Testing whether energies add for a Coulomb-plus-linear potential in two dimensions

(a) A particle in two dimensions has H = −∇² + V with V = r/4 − 2/r (ħ²/2m = 1). E₀ is its lowest energy with angular momentum ℓ = 2. Writing ψ = r²e^(2iθ)f(r) makes f a radial function in 6 dimensions, with ∇²f = f″ + 5f′/r and weight r⁵. Let e₁ and e₂ be the corresponding energies with V replaced by V₁ = −2/r and by V₂ = r/4. Prove or refute the claim E₀ ≥ e₁ + e₂.
(b) E₀ is its lowest energy with angular momentum ℓ = 3. Writing ψ = r³e^(3iθ)f(r) makes f a radial function in 8 dimensions, with ∇²f = f″ + 7f′/r and weight r⁷. The rest is as in (a).

Bounds are rounded outwards (lower ones down, upper ones up). Percentages and bounds on e₁ + e₂ come from the rounded numbers as printed.

(a) Adding the two Hamiltonians counts the kinetic energy twice, so the claim is not automatic. For real W(r), integrating ‖f′ + Wf‖² by parts gives H = A†A + U, with A = d/dr + W and U = V + div W − W², where div W = W′ + 5W/r (it is enough to treat f that vanish near r = 0). As A†A ≥ 0, H ≥ inf U, and a number lies under U if the difference can be written with no negative term.

For V₁. With W = a, U = −a² + (5a − 2)/r, and inf U is largest near a = 0.400. For W = 2/5,
  div W = 2/r and W² = 4/25
  U = −4/25
so e₁ ≥ −4/25 = −0.16.

For V₂. With W = a, U = r/4 − a² + 5a/r, and inf U is largest near a = 0.678. For W = 2/3,
  div W = 10/(3r) and W² = 4/9
  U = r/4 − 4/9 + 10/(3r)
  r(U − 11/8) = r²/4 − 131r/72 + 10/3 = (1/4)(r − 131/36)² + 119/5184 ≥ 0
so e₂ ≥ 11/8 > 1.37.

For V. Take f = φ = √r·e^(−r), so that f′/φ = 1/(2r) − 1. Averaging over the normalized φ², ⟨rⁿ⁺¹⟩/⟨rⁿ⟩ = (n + 7)/2, so ⟨1/r²⟩ = 2/15, ⟨1/r⟩ = 1/3 and ⟨r⟩ = 7/2. Then
  kinetic = ⟨1 − 1/r + 1/(4r²)⟩ = 1 − 1/3 + 1/30 = 7/10
  potential = ⟨r/4 − 2/r⟩ = 7/8 − 2/3 = 5/24
and E₀ ≤ 7/10 + 5/24 = 109/120 < 0.91.

So E₀ ≤ 0.91 < 1.21 ≤ e₁ + e₂, and the claim is false. Numerically (uncertified) e₁ ≈ −0.160, e₂ ≈ 1.515 and E₀ ≈ 0.898, so the sum is off by 60% of the kinetic energy (0.759).

(b) For real W(r), integrating ‖f′ + Wf‖² by parts gives H = A†A + U, with A = d/dr + W and U = V + div W − W², where div W = W′ + 7W/r (it is enough to treat f that vanish near r = 0).

For V₁. With W = a, U = −a² + (7a − 2)/r, and inf U is largest near a = 0.286. For W = 2/7,
  div W = 2/r and W² = 4/49
  U = −4/49
so e₁ ≥ −4/49 > −0.09.

For V₂. With W = a, U = r/4 − a² + 7a/r, and inf U is largest near a = 0.759. For W = 2/3,
  div W = 14/(3r) and W² = 4/9
  U = r/4 − 4/9 + 14/(3r)
  r(U − 200/117) = r²/4 − 28r/13 + 14/3 = (1/4)(r − 56/13)² + 14/507 ≥ 0
so e₂ ≥ 200/117 > 1.70.

For V. The state f = e^(−a²r²/2) has ⟨rⁿ⁺²⟩/⟨rⁿ⟩ = (n + 8)/(2a²) and ⟨r⟩ = 35√π/(32a), and kinetic energy 4a². So ⟨H⟩ = 4a² + 35√π/(128a) − 5√π·a/8, which has a minimum near a = 0.445, and a = 5/12 gives E₀ ≤ 25/36 + 21√π/32 − 25√π/96 = 25/36 + 19√π/48 < 1.40.

So E₀ ≤ 1.40 < 1.61 ≤ e₁ + e₂, and the claim is false. Numerically (uncertified) e₁ ≈ −0.082, e₂ ≈ 1.849 and E₀ ≈ 1.378, so the sum is off by 49% of the kinetic energy (0.795).